Density-matrix conditions for 1,4-dioxin in the Pariser–Parr–Pople model

The molecule is C₄H₄O₂, with the SMILES C1=COC=CO1. Its six heavy atoms, numbered in that order, have one π orbital each, and the six bonds are 1–2–3–4–5–6 and 1–6. The Hamiltonian is H = −t Σ hᵢⱼ + Σ εᵢnᵢ + U Σ nᵢ↑nᵢ↓ + Σ Vᵢⱼ(nᵢ − zᵢ)(nⱼ − zⱼ), where hᵢⱼ = Σσ (c†ᵢσ cⱼσ + h.c.) hops along a bond. Here t = 2.4 eV and U = 11.13 eV. The site energy εᵢ is −12 eV on oxygens 3 and 6, and 0 elsewhere. The core charge zᵢ is 2 on atoms 3 and 6, and 1 elsewhere. The geometry is idealized as flat, with bonds of 1.4 Å and regular rings. The last sum has each pair of atoms once. At r Å apart, Vᵢⱼ is the Mataga–Nishimoto form U/(1 + Ur/14.4) rounded to 0.01 eV, which at the shortest distances gives 5.35 eV at 1.40 Å, 3.87 eV at 2.425 Å and 3.52 eV at 2.80 Å.

We bound E₀, the lowest energy of this finite lattice model with eight π electrons and any spin, by minimizing ⟨H⟩ under conditions that every two-electron density matrix obeys. The dual solutions are verified in interval arithmetic.

Bounds are rounded outwards (lower ones down, upper ones up). Gaps, gains and their percentages come from the printed numbers, and those marked ≤ are rounded up.

The Hückel levels are −13.079, −12.760, −2.400, −1.321, 2.400 and 3.160 eV, so eight free electrons close a shell below a gap of 3.721 eV. The best determinant found, which breaks spin symmetry with |n↑ − n↓| up to 0.56, gives E₀ ≤ −32.5373 eV and a numerical eigenvector of spin 0 over 225 determinants gives E₀ ≤ −33.7511 eV, a correlation energy of 1.2138 eV.

Averaged over spin rotations and the four permutations of the atoms that preserve H, the one- and two-electron density matrices have 117 distinct entries, which fix ⟨H⟩ and are tied by ⟨Σnᵢ⟩ = 8 and ⟨c†c(Σnᵢ − 8)⟩ = 0. Condition D asks for ⟨A†A⟩ ≥ 0 for every combination A of products cc, which gives blocks of 21 singlet and 15 triplet pairs. Alone, it lets all 28 electron pairs take the ground state of two electrons with the one-body terms divided by 7, after the products of charges are expanded. That energy is at least −7.5332 eV for a singlet and −7.5287 eV for a triplet, so E₀ ≥ 113.32 + 28×(−7.5332) = −97.6096 eV. This puts 4.27 electrons in one orbital.

Q does the same for c†c†, and G for c†c less a constant, with 36 charge and 36 spin operators. T1 and T2 ask for ⟨A†A + AA†⟩ ≥ 0 with A made of ccc or of c†cc, in which three-electron terms cancel; T2 has 216 spin-½ and 90 spin-3/2 operators. Symmetry splits the blocks further.

conditions | largest block | seconds | E₀ ≥ | gap/correlation energy
DQ | 8 | 0.1 | −34.395 | 53%
DG | 10 | 0.2 | −33.899 | 12%
DQG | 10 | 0.2 | −33.7671 | 1.3%
DQG + T1 | 18 | 0.5 | −33.7580 | 0.57%
DQG + T2 terms within a bond | 11 | 0.3 | −33.7671 | 1.3%
DQG + T2 terms on any two atoms | 26 | 0.4 | −33.7621 | 0.91%
DQG + T1 + T2 | 56 | 1.8 | −33.7518 | 0.058%

The optima found violate the missing conditions by these lowest eigenvalues, for A with a unit vector of coefficients over distinct products of spin orbitals.

optimum | Q (singlet, triplet) | G (charge, spin) | T1 (spin ½, 3/2) | T2 (spin ½, 3/2)
D | −3.0, −3.0 | −12, −13 | −3.0, −3.0 | −13, −13
DQ | imposed | −0.43, −0.028 | −0.20, −0.019 | −0.44, −0.21
DG | −0.051, −0.014 | imposed | −0.026, −0.011 | −0.055, −0.029
DQG | imposed | imposed | −0.0044, −0.0042 | −0.0077, −0.0082
DQG + T1 | imposed | imposed | imposed | −0.00090, −0.00044

A most violated T2 operator at the DQG optimum has 0%, 49% and 51% of its weight on one, two and three atoms. Of the 0.0153 eV that T1 and T2 gain together, T1 alone brings 59% and T2 within bonds 0%. Taking one block out of DQG lowers its unrounded bound (in eV) by 0.505 for G's charge block, 0.087 for Q's singlets, 0.035 for G's spin block, 0.004 for D's singlets and 0.003 for Q's triplets, and by under 0.001 for D's triplets. Some of the uncertified optimal moments compare with the symmetry-averaged trial state's as follows.

moment | DQ | DQG | all five | trial state
⟨n₁⟩ | 1.075 | 1.064 | 1.063 | 1.063
⟨n₃⟩ | 1.849 | 1.872 | 1.875 | 1.875
⟨n₁↑n₁↓⟩ | 0.160 | 0.169 | 0.169 | 0.169
⟨n₃↑n₃↓⟩ | 0.850 | 0.874 | 0.876 | 0.877
⟨h₁₂⟩ | 1.529 | 1.598 | 1.605 | 1.605
⟨h₁₆⟩ | 0.499 | 0.477 | 0.473 | 0.472
⟨S₁·S₂⟩ | −0.520 | −0.496 | −0.498 | −0.498
⟨S₁·S₆⟩ | −0.016 | −0.014 | −0.012 | −0.012
natural occupation 3 | 1.825 | 1.880 | 1.878 | 1.878
natural occupation 4 | 1.816 | 1.827 | 1.835 | 1.835
natural occupation 5 | 0.184 | 0.175 | 0.164 | 0.164
natural occupation 6 | 0.181 | 0.120 | 0.124 | 0.124

As the electron number N varies, the first three rungs give these lower bounds.

N | best determinant | trial spin | E₀ ≤ | DQ | DG | DQG | last gap/correlation energy
6 | −33.808 | 0 | −34.940 | −36.127 | −35.243 | −35.098 | 14%
7 | −35.803 | 1/2 | −36.792 | −37.880 | −37.507 | −37.016 | 23%
8 | −32.5373 | 0 | −33.7511 | −34.395 | −33.899 | −33.7671 | 1.3%
9 | −21.596 | 1/2 | −22.309 | −22.728 | −23.451 | −22.436 | 18%
10 | −5.84979 | 0 | −6.06683 | −6.06684 | −6.938 | −6.06684 | ≤0.01%